20 bosons in a tilted double well with repulsion: bounds from sums of squares

20 bosons share two modes, with hopping 6, energy offset 2 and on-site interaction U = 1. S_z is half the population difference, and a constant is dropped. On the 21 states of S = 10, with [S_x, S_y] = iS_z,
H = S_z² − 12 S_x + 2 S_z.
Bound the lowest eigenvalue E.

Bounds are rounded outwards (lower ones down, upper ones up). Gaps and percentages come from the printed numbers, unless stated otherwise.

A coherent state along the unit vector n has ⟨S_x²⟩ = 95 n_x² + 5, so ⟨H⟩ = 95 n_z² − 120 n_x + 20 n_z + 5. At n = (√0.9964, 0, −0.06), E ≤ −115.64. At the unrounded minimum the curvatures of ⟨H⟩/S are 12.03 and 30.95, so harmonic fluctuations would lower its −115.645 by (√30.95 − √12.03)²/4, to −116.742 (uncertified). With m the projection on the unrounded best n, the states m = 9 and 8 lie 21.5 and 42.0 above m = 10, and |⟨10|H|8⟩| ≈ 6.86. Mixing m ≥ 8 gives E ≤ −116.738, m ≥ 6 gives E ≤ −116.812 and m ≥ 2 gives E ≤ −116.816.

Berezin–Lieb. H is an integral over coherent-state projectors, which resolve the identity, of a function found by S_x → 11 n_x and S_x² → 11·11.5 n_x² − 5.5. So E is at least that function's minimum on the sphere. The function is 126.5 n_z² − 132 n_x + 22 n_z − 5.5. Adding 65.78 (n² − 1) and completing squares, E ≥ −5.5 − 65.78 − 66²/65.78 − 11²/192.28 ≥ −138.14.

Real squares. Adding 0.57 times the Casimir S_x² + S_y² + S_z² = 110 gives H + 62.7 = 0.57 S_x² + 0.57 S_y² + 1.57 S_z² − 12 S_x + 2 S_z. Completing each square, E ≥ −62.7 − 6²/0.57 − 1²/1.57 ≥ −126.50. Equality would need the sharp values S_x ≈ 10.5, S_y = 0 and S_z ≈ −0.637, against ΔS_y ΔS_z ≥ |⟨S_x⟩|/2 ≈ 5.25.

Complex squares are positive too, and bring in the commutators:
A = 0.5582 S_x − 0.02 iS_y − 5.534, A†A = 0.31158724 S_x² + 0.0004 S_y² − 6.1781576 S_x + 0.011164 S_z + 30.625156,
B = 1.5582 S_z − 0.932 iS_y + 0.99, B†B = 0.868624 S_y² + 2.42798724 S_z² − 1.4522424 S_x + 3.085236 S_z + 0.9801.
With 0.5582 times the Casimir,
H + 61.402 = 0.5582 S_x² + 0.5582 S_y² + 1.5582 S_z² − 12 S_x + 2 S_z = A†A/0.5582 + B†B/1.5582 + r S_y² − 5.534²/0.5582 − 0.99²/1.5582,
where r = 0.5582 − 0.02²/0.5582 − 0.932²/1.5582 ≈ 3.0×10⁻⁵ > 0. So E ≥ −61.402 − 5.534²/0.5582 − 0.99²/1.5582 ≥ −116.896.

Diagonalization gives E ≤ −116.81690, which is about 1.17 below the best coherent state's −115.645. Gaps are shares of that 1.17. The ground state's unrounded moments give ⟨A†A/0.5582⟩ ≈ 0.072, ⟨B†B/1.5582⟩ ≈ 0.0062 and ⟨r S_y²⟩ ≈ 0.00024. The harmonic estimate is too high by 6.4%. The best sums of squares of polynomials of degree d in the spin give these bounds, beside the (uncertified) moments of their dual solutions. Each row has its own certificate, which isn't printed, so d = 1 can beat the rounded squares above.
d | operators | E ≥ | gap | ⟨S_x²⟩ | ⟨S_y²⟩ | ⟨S_z²⟩ | ⟨S_x⟩ | ⟨S_z⟩ | time
1 | 4 | −116.89485 | 6.7% | 98.34 | 8.29 | 3.37 | 9.92 | −0.63 | 20 ms
2 | 9 | −116.81691 | 0.00085% | 98.52 | 8.01 | 3.48 | 9.92 | −0.64 | 50 ms
exact | – | −116.81691 | – | 98.52 | 8.01 | 3.48 | 9.92 | −0.64 | –

For other spins, with the linear terms multiplied by S/10, the energy, that scale and each method's gap are below. The row S = 10 uses the figures above, and the others unrounded ones.
S | E ≤ | scale | Berezin–Lieb | real squares | d = 1 | d = 2
5/2 | −6.57 | 0.276 | 2071% | 850% | 28% | ≤0.01%
5 | −28.24 | 0.575 | 1898% | 832% | 14% | ≤0.01%
10 | −116.81 | 1.17 | 1822% | 828% | 6.7% | 0.00085%
20 | −474.90 | 2.37 | 1780% | 824% | 3.3% | ≤0.01%
40 | −1914.82 | 4.75 | 1761% | 823% | 1.6% | ≤0.01%